Contact forces on a line: energy bounds for AAABC with masses 2 : 2 : 1

Particles on a continuous line, at zero total momentum, have H = Σpᵢ²/2mᵢ − Σgᵢⱼ δ(xᵢ − xⱼ), with ħ = 1, masses m_A = 2, m_B = 2 and m_C = 1, and couplings g_AA = 3, g_AB = 3, g_AC = 2 and g_BC = 3. Like particles are bosons. Bound the bottom E of the spectrum of AAABC, and test its stability.

Bounds given as decimals are rounded outwards (lower ones down, upper ones up), and decimal values of ε down. Percentages come from the printed numbers.

Pairs. If the kinetic energy is shared out as Σaᵢⱼpᵢⱼ², with pᵢⱼ conjugate to xᵢ − xⱼ, each attractive pair contributes at least −g²/4a. With μ the reduced mass, the naive a = 1/(8μ) drops the pairs' overall motion, and Hall and Post's a = (mᵢ + mⱼ)/(2μΣm) does not. Their optimized version also mixes spectators' momenta into each pᵢⱼ (particles are numbered alphabetically). Percentages are gaps to the best upper bound, relative to its size.
The attractive pairs AA, AB, AC and BC get a = (1/8, 1/8, 3/16, 3/16) and E ≥ 3 × (−18) + 3 × (−18) + 3 × (−16/3) − 12 = −136 (108%), or a = (2/9, 2/9, 1/4, 1/4) and E ≥ 3 × (−81/8) + 3 × (−81/8) + 3 × (−4) − 9 = −327/4 (25%). With p₁₂ = (p₁ − p₂)/2, p₁₄ = (p₁ − p₄)/2 − (1/34)p₅, p₁₅ = (p₁ − p₅)/2 + (13/60)(p₂ + p₃) + (1/5)p₄ and p₄₅ = (p₄ − p₅)/2 + (13/58)(p₁ + p₂ + p₃), the shares can be a = (0.23599, 0.22714, 0.20200, 0.30215), rounded down, and E ≥ −80.62 (23%).

Orderings. Cut space into the orderings of the particles, and split each contact's g into shares y and y′ for the two orderings that meet there. In one ordering, give the particles numbers u that step up by y from left to right. Completing the squares |∂ᵢΨ + 2mᵢuᵢΨ|², with Σmu shifted to 0, absorbs those shares and leaves the energy ε = −2[Σmu² − (Σmu)²/Σm], so E ≥ min ε. One choice is y = g/2. Another is Barta's, 2mᵢuᵢ = −∂ᵢ ln ψ for ψ = exp(−Σκᵢⱼ|xᵢ − xⱼ|) with κ = μg, and then ε is ψ's local energy. Mirror images are counted together.
Here κ = 3 (AA), 3 (AB), 4/3 (AC) and 2 (BC).
ordering | ε for y = g/2 | 2mu from ψ | its ε
AAABC | −70 | −31/3, −13/3, 5/3, 7, 6 | −187/3
AAACB | −70 | −31/3, −13/3, 5/3, 2, 11 | −193/3
AABAC | −574/9 | −31/3, −13/3, 1, 23/3, 6 | −193/3
AABCA | −658/9 | −31/3, −13/3, 1, 10/3, 31/3 | −575/9
AACAB | −58 | −31/3, −13/3, −2/3, 13/3, 11 | −599/9
AACBA | −658/9 | −31/3, −13/3, −2/3, 5, 31/3 | −581/9
ABAAC | −574/9 | −31/3, −5, 5/3, 23/3, 6 | −199/3
ABACA | −535/9 | −31/3, −5, 5/3, 10/3, 31/3 | −593/9
ACAAB | −535/9 | −31/3, −10/3, −5/3, 13/3, 11 | −611/9
BAAAC | −574/9 | −11, −13/3, 5/3, 23/3, 6 | −205/3
Halving is limited by AABCA, where u = (0, 3/2, 3, 9/2, 11/2) and E ≥ −2[413/4 − (49/2)²/9] = −658/9 (12%). Barta's choice is limited by BAAAC, and gives E ≥ −205/3 (4.6%).

Best shares. Maximizing min ε, with y + y′ ≥ g at each contact, is a convex problem, whose solution is rounded here. The last column compares its multipliers with the orderings' probabilities in the best one-term trial state shown below, each rounded so that they add up to 1.
ordering | y | ε | probability
AAABC | 1.5, 1.5, 1.411, 1.328 | −65.34 | 0.140 / 0.147
AAACB | 1.5, 1.5, 0.688, 1.672 | −65.36 | 0.079 / 0.080
AABAC | 1.5, 1.427, 1.589, 1.115 | −65.37 | 0.138 / 0.140
AABCA | 1.5, 1.378, 1.446, 0.885 | −65.36 | 0.080 / 0.081
AACAB | 1.5, 0.844, 1.312, 1.631 | −65.35 | 0.069 / 0.068
AACBA | 1.5, 0.782, 1.554, 1.369 | −65.34 | 0.072 / 0.073
ABAAC | 1.435, 1.573, 1.5, 1.064 | −65.37 | 0.135 / 0.134
ABACA | 1.396, 1.622, 1.218, 0.936 | −65.36 | 0.078 / 0.078
ACAAB | 0.983, 1.156, 1.5, 1.604 | −65.35 | 0.076 / 0.073
BAAAC | 1.565, 1.5, 1.5, 1.017 | −65.35 | 0.133 / 0.126
So E ≥ −65.37, and with six decimals in y, E ≥ −65.3514 (0.014%, 0.1 s).

Upper bounds. The state exp(−Σ c × gap between neighbours) is continuous if each rate c depends only on the two groups that the gap separates, and an ordering then has weight Π1/c, as does its mirror image.
Barta's ψ has c = 31/3 (A|AABC), 11 (B|AAAC), 6 (C|AAAB), 44/3 (AA|ABC), 46/3 (AB|AAC), 41/3 (AC|AAB) and 13 (BC|AAA), and the weighted mean of its ε gives E ≤ −65.32. A sum of six such terms gives −65.3422 (4.1 s).

Result. The same method bounds the fragments, whose energies are the break-up thresholds. For the whole cluster, −65.3514 ≤ E ≤ −65.3422. The thresholds obey E(AAAB) ≥ −45.0000, E(AABC) ≥ −30.6673, E(AAAC) ≥ −27.6504 and E(AAA) + E(BC) ≥ −21.0000, and the rest are no lower than the last, so AAABC is stable by at least 20.